Proving the ground-state spin of a ring of 7 sites as a site energy varies

The seven sites have one orbital each, and the seven bonds are 1–2–…–7 and 1–7. The Hamiltonian is H = −t Σ hᵢⱼ + U Σ nᵢ↑nᵢ↓, where hᵢⱼ = Σσ (c†ᵢσ cⱼσ + h.c.) hops along a bond. Here t = −1 and U = 12, so energies are in units of |t|.

Let H(λ) be this Hamiltonian with the energy of sites 1, 2 and 3 raised by λ. E(S) is the finite model's lowest energy with six electrons and total spin S. Which spin is lowest at each point of 0 ≤ λ ≤ 1?

Lower bounds are rounded down, intervals where the spin is proved are rounded inwards, and those that contain a crossing outwards. Percentages come from the printed intervals.

Values on a grid prove nothing in between, but each E is a minimum of functions linear in λ, and so is concave. It therefore lies above the chord through any two lower bounds, between their points, and below the straight line ⟨H(λ)⟩ of any one trial state, whose slope is that state's occupation of the shifted sites. The lower bounds below come from verified Cholesky factorizations (the numbers of multiplets are 490 for S = 0 and 588 for S = 1; 0.8 s in all), and the lines from the lowest state at each point, rounded upwards.

λ | E(0) ≥ | line above E(0) | E(1) ≥ | line above E(1) | other spins ≥
0 | −3.0728 | −3.0727 + 2.2931λ | −3.1726 | −3.1725 + 2.5715λ | −2.4020
0.35 | −2.2960 | −3.062 + 2.1889λ | −2.2991 | −3.1462 + 2.4206λ | −1.6283
0.5 | −1.9694 | −3.0527 + 2.1669λ | −1.9406 | −3.1208 + 2.3608λ | −1.3036
1 | −0.9006 | −3.0127 + 2.1123λ | −0.8011 | −3.0112 + 2.2102λ | −0.2415

The lines above E(0) from λ = 0.5 and 1 meet at λ ≈ 0.7326, at a height of −1.4652. The nearest rival chord, under E(1), is at −1.4105 there and clears both ends too, so S = 0 on that whole interval. Between λ = 0.35 and 0.5, the chord under E(0) minus the line −3.1462 + 2.4206λ above E(1) goes from 0.00299 to −0.0335, which gives S = 1 from 0.35 up to 0.362. Between λ = 0.5 and 0.35, the chord under E(1) minus the line −3.0527 + 2.1669λ above E(0) goes from 0.02865 to −0.004815, which gives S = 0 from 0.5 down to 0.372. The points were chosen one at a time, each near the middle of a long stretch that was still open. Using every interval's chords and the lines from its two ends, they decide this much:

point added | proved | share of the range left open
0 and 1 | S = 1 on (0, 0.24); S = 0 on (0.62, 1) | 38%
0.5 | S = 1 on (0, 0.31); S = 0 on (0.41, 1) | 10%
0.35 | S = 1 on (0, 0.362); S = 0 on (0.366, 1) | 0.40%

The triplet and the singlet cross somewhere in 0.362 ≤ λ ≤ 0.366. At λ = 0.35 their lines' slopes are 2.4206 and 2.1889, so raising λ favours the singlet.